Three neutrons in the 0j15/2 shell with pairing and a quadrupole force: bounds on the lowest I = 19/2 level

Three neutrons occupy one j = 15/2 orbit, a finite basis of 16 states. In MeV,
H = −2 n₀ − 0.86 n₂ − 0.56 n₄ − 0.17 n₆ + 0.22 n₈ + 0.48 n₁₀ + 0.43 n₁₂ − 0.14 n₁₄,
where n_J counts the pairs of angular momentum J = 0, 2, …, 14. The pair energies are those of a quadrupole–quadrupole attraction, rounded, with a further 1 MeV of attraction for J = 0. Bound E, the lowest of the two levels with total spin I = 19/2.

Bounds are rounded outwards (lower ones down, upper ones up), and the certificate's collected terms down. Gaps and percentages come from the printed numbers.

⟨H⟩ depends only on the mean n_J ≥ 0, so minimizing it under any conditions that every state obeys bounds E from below. There are 3·2/2 = 3 pairs, so E ≥ 3·(−2) = −6. Written as a sum over pairs, I² fixes X = 6 n₂ + 20 n₄ + 42 n₆ + 72 n₈ + 110 n₁₀ + 156 n₁₂ + 210 n₁₄ at I(I + 1) + 3·1·j(j + 1) = 399/4 + 765/4 = 291. These sum rules give −3.43, at n₀ = 113/70 and n₁₄ = 97/70.

The square of the rank-k multipole operator (k = 2, …, 15) can't be negative. Recoupled into pairs, it is G_k = 3 + 2 Σ R_k(J) n_J ≥ 0, with R_k(J) = −16{15/2 15/2 J; 15/2 15/2 k} (a 6j symbol). With v particles unpaired (the seniority), the quasi-spin Casimir gives n₀ = (3 − v)(15 − v)/32. Only v = 3 occurs here, so n₀ = 0.

Of these 15 inequalities the minimum violates eight. Each step imposes the violated one that raises the bound most. Only the closest runners-up are named, and bounds come from the unrounded minima.
1. Imposing n₀ ≤ 0 gives E ≥ −1.62, at n₂ = 113/68 and n₁₄ = 91/68. In its place, G₅ (which was −1.5) would give −2.72, G₃ (which was −1.0) would give −2.77 and G₇ (which was −0.70) would give −3.09.
2. G₃ = 3 − (881790 n₀ + 642694 n₂ + 194470 n₄ − 236642 n₆ − 400722 n₈ − 164970 n₁₀ + 294294 n₁₂ + 248430 n₁₄)/440895 is −0.176 there. Imposing G₃ ≥ 0 gives E ≥ −1.58, at n₂ ≈ 1.49, n₄ ≈ 0.185 and n₁₄ ≈ 1.33.
Now all 15 hold. For a certificate, subtract the conditions with rounded multipliers, collect terms, and give all 3 pairs the lowest coefficient:
H ≥ H − 0.983 (−n₀) − 0.262 G₃ − 0.00238 (X − 291)
≥ −0.094 − 0.493 n₀ − 0.493 n₂ − 0.493 n₄ − 0.411 n₆ − 0.190 n₈ + 0.120 n₁₀ + 0.233 n₁₂ − 0.493 n₁₄
≥ −0.094 − 3·0.493 ≥ −1.58.
Leaving out one group at a time, the linear program falls to −2.65 without seniority and to −1.62 without the odd-rank G_k, and can spare the even-rank G_k.

Trial states in this sector bound E from above. The best I = 19/2 vector in 14 determinants (7 ms), with n_J ≈ 0, 0.62, 0.12, 0.65, 0.52, 0.09, 0.03, 0.98, gives E ≤ −0.67. (A state of greatest G₂ does as well, to two decimals.) The best vector's excess of 0.91 MeV over −1.58 comes from the certificate's terms (multiplier times value in the unrounded state), led by 0.262·2.33 for G₃ (67%), 0.303·0.521 for n₈ (17%), 0.613·0.0878 for n₁₀ (6%), 0.082·0.647 for n₆ (6%) and 0.726·0.0326 for n₁₂ (3%). The other 1% is rounding.

For O of the form a†a†a† (T1) or a†a†a (T2), the three-body terms of O†O + OO† ≥ 0 cancel, which leaves 40 matrix conditions on the n_J, of size ≤ 8. Step 2 violates eight, above all T2 at rank 9/2. That one implies −54 n₀ − 38 n₂ + 113 n₄ + 136 n₆ + 44 n₈ + 45 n₁₀ + 98 n₁₂ − 5 n₁₄ ≥ 0, where step 2 has −42, and this cut alone gives −1.50. With all 40, a minimum (uncertified) has n_J ≈ 0, 1.15, 0.55, 0.00, 0.00, 0.00, 0.00, 1.30.
conditions | E ≥ | gap | time
sum rules | −3.43 | 111% | <1 ms
linear program | −1.58 | 37% | 2 ms
+ T1 | −1.58 | 37% | 30 ms
+ T2 | −1.48 | 33% | 90 ms
Gaps to the upper bound are shares of the 2.48 MeV spread of the pair energies. So −1.48 ≤ E ≤ −0.67 MeV, with the lower bound from the T2 row, whose own certificate isn't printed.

Nearby spins have these numbers of levels, two lower bounds and upper bound.
I | levels | linear program | + T1, T2 | E ≤
11/2 | 2 | −1.73 | −1.63 | −0.24
13/2 | 2 | −1.70 | −1.60 | −1.48
15/2 | 3 | −2.52 | −2.46 | −1.85
17/2 | 2 | −1.62 | −1.53 | −0.94
19/2 | 2 | −1.58 | −1.48 | −0.67
21/2 | 2 | −1.53 | −1.42 | −0.36
23/2 | 2 | −1.47 | −1.34 | −0.17
25/2 | 1 | −1.38 | −1.26 | 0.19
The ground state lies at or below −1.85. Run on all 18 possible spins, listed or not, the linear program proves that it has I = 15/2, the least bound among the rest being −1.80 at I = 3/2.